Is there a complete gap above band 1 of a hexagonal lattice with plane group p3?

An atom in the infinite continuum has H = −∇² + V with

V = 0.6 [cos x + cos y + cos(x − y)] + 0.3 [sin(2x − y) − sin(x − 2y) − sin(x + y)] + 0.3 [sin 2x − sin 2y − sin(2x − 2y)].

The coordinates are the phases bᵢ·r of the cell's reciprocal basis, so ∇² = ∂x² + ∂x∂y + ∂y², with energies in units of ħ²b₁²/2m. Reciprocal vectors G = (h, j) have integer entries, and |G|² = h² + hj + j². Bound Δ = min E₂(k) − max E₁(k), over the whole Brillouin zone of the primitive cell.

Bounds are rounded outwards (lower ones down, upper ones up), and squared distances are rounded up. Percentages and bounds on Δ come from the printed numbers, unless marked “before rounding” or “by slope”.

Term by term V ≥ −(0.6×3 + 0.3×3 + 0.3×3) = −3.6, and subdividing the cell proves V ≥ v = −1.68. Treated as separate oscillators (uncertified), the wells give Δ ≈ 0.30.

well at (in units of π) | per primitive cell | V | curvatures κ | quanta √(2κ) | lowest level
(2/3, 4/3) | 1 | −1.68 | 2.01, 2.01 | 2.00, 2.00 | 0.32
(0.83, 0.18) | 3 | −1.16 | 1.03, 2.23 | 1.44, 2.11 | 0.62

Symmetry and time reversal leave 1/6 of the zone, a triangle with corners Γ = (0, 0), K′ = (2/3, −1/3) and K = (1/3, 1/3), where |k|² ≤ 1/3. Plane waves up to a cutoff give upper bounds. On the rest H(k) ≥ d(G) = (|G| − |k|max)² − 1.68. If every d exceeds 0.4, subtracting Σ V|G⟩⟨G|V/(d − 0.4) over them (Schur) gives a lower matrix, whose levels below 0.4 are lower bounds at every k. Where a coarse search puts the edges, the two matrices give:

G² up to | waves | least d | E₁ at K′ | E₂ at K′
3 | 13 | (√4 − 0.577)² − 1.68 ≈ 0.3 | ≤ −0.160, no lower bound | ≤ −0.060, no lower bound
4 | 19 | (√7 − 0.577)² − 1.68 ≈ 2.6 | [−0.261, −0.208] | [−0.111, −0.077]
13 | 55 | (√16 − 0.577)² − 1.68 ≈ 10.0 | [−0.23012, −0.22997] | [−0.092011, −0.091955]
27 | 97 | (√28 − 0.577)² − 1.68 ≈ 20.5 | [−0.230080, −0.230078] | [−0.091998, −0.091997]

With 97 waves, the symmetry points and corners show that Δ ≤ −0.091 + 0.231 = 0.14:

k | levels for V = 0 | E₁ | E₂
Γ | 0, 1 (×6) | [−0.378, −0.377] | [0.309, 0.310]
M = (1/2, 0) | 1/4 (×2) | [−0.262, −0.261] | [−0.054, −0.053]
K′ | 1/3 (×3) | [−0.231, −0.230] | [−0.092, −0.091]

In between, use that H(k) − |k|² is affine in k. Cut the domain into six cells and freeze the lowest state of each centre. Its energy is at least E₁ and convex in k, so the corners prove E₁ ≤ −0.176:

corners | top Ritz value there
Γ, (1/3, −1/6), (1/6, 1/6) | −0.368, −0.310, −0.310
(1/6, 1/6), (1/3, −1/6), (1/3, 1/12) | −0.314, −0.309, −0.279
(1/6, 1/6), (1/3, 1/12), K | −0.304, −0.280, −0.176
(1/3, −1/6), (1/2, 0), (1/3, 1/12) | −0.300, −0.228, −0.282
(1/3, −1/6), K′, (1/2, 0) | −0.284, −0.186, −0.233
(1/3, 1/12), (1/2, 0), K | −0.268, −0.249, −0.195

For E₂, cut the domain afresh, and in each cell add to the lower matrix a large multiple of the projector on the centre's lowest state. That has rank one, so the least eigenvalue μ is still at most E₂. For any point c, μ − |k − c|² is concave in k, so its least value at the corners bounds the whole cell. With rounded entries this gives E₂ ≥ −0.122:

corners | μ there | c | squared distance to c | least difference
Γ, (1/3, −1/6), (1/6, 1/6) | 0.308, 0.065, 0.064 | (0.25, 0) | 0.063, 0.021, 0.021 | 0.043
(1/6, 1/6), (1/3, −1/6), (1/3, 1/12) | 0.064, 0.064, −0.014 | (1/3, 1/12) | 0.021, 0.063, 0 | −0.014
(1/6, 1/6), (1/3, 1/12), K | 0.059, −0.011, −0.122 | K | 0.084, 0.063, 0 | −0.122
(1/3, −1/6), (1/2, 0), (1/3, 1/12) | 0.057, −0.080, −0.010 | (1/2, 0) | 0.084, 0, 0.021 | −0.080
(1/3, −1/6), K′, (1/2, 0) | 0.047, −0.117, −0.071 | (0.63, −0.26) | 0.070, 0.005, 0.051 | −0.122
(1/3, 1/12), (1/2, 0), K | −0.023, −0.058, −0.115 | (0.36, 0.28) | 0.045, 0.059, 0.003 | −0.118

Conversely, E₁ ≥ −0.23007909 at K and E₂ ≤ −0.09199712 at K′, so Δ ≤ 0.13808197. The slack is the distance to that, as a share of its size. Now bisect the worst cell repeatedly, each half keeping its parent's bound if that is better. Here the corner values and distances aren't rounded. For comparison, the last column uses only that √(E + 1.68) has slope at most 1 in k, with at least as many cells.

cells | max E₁ ≤ | min E₂ ≥ | Δ ≥ | slack | time | Δ ≥, by slope
1 + 1 | −0.131 | −0.217 | −0.086 | 162% | 24 ms | −1.322
6 + 6 | −0.176 | −0.122 | 0.054 | 61% | 0.2 s | −0.658
24 + 24 | −0.2275 | −0.0930 | 0.1345 | 2.6% | 0.8 s | −0.238
100 + 100 | −0.23007872 | −0.09199728 | 0.13808144 | 0.00038% | 3.2 s | −0.015

So 0.13808144 ≤ Δ ≤ 0.13808197, and the gap is complete. Before rounding, the cutoff's uncertainty in the two levels behind the upper bound makes up nearly all of this interval. Discarding the cells whose bounds rule them out puts the maximum within 0.0012 of K and the minimum within 0.00057 of K′, up to symmetry. The oscillator estimate is about 2.2 times the gap.

The same proof at other depths gives:

V scaled by | max E₁ | min E₂ | Δ
0.25 | [0.237, 0.238] | [0.247, 0.248] | [0.009, 0.011]
0.5 | [0.106, 0.107] | [0.144, 0.145] | [0.037, 0.039]
0.75 | [−0.051, −0.050] | [0.030, 0.031] | [0.080, 0.082]
1 | [−0.23007909, −0.23007872] | [−0.09199728, −0.09199712] | [0.13808144, 0.13808197]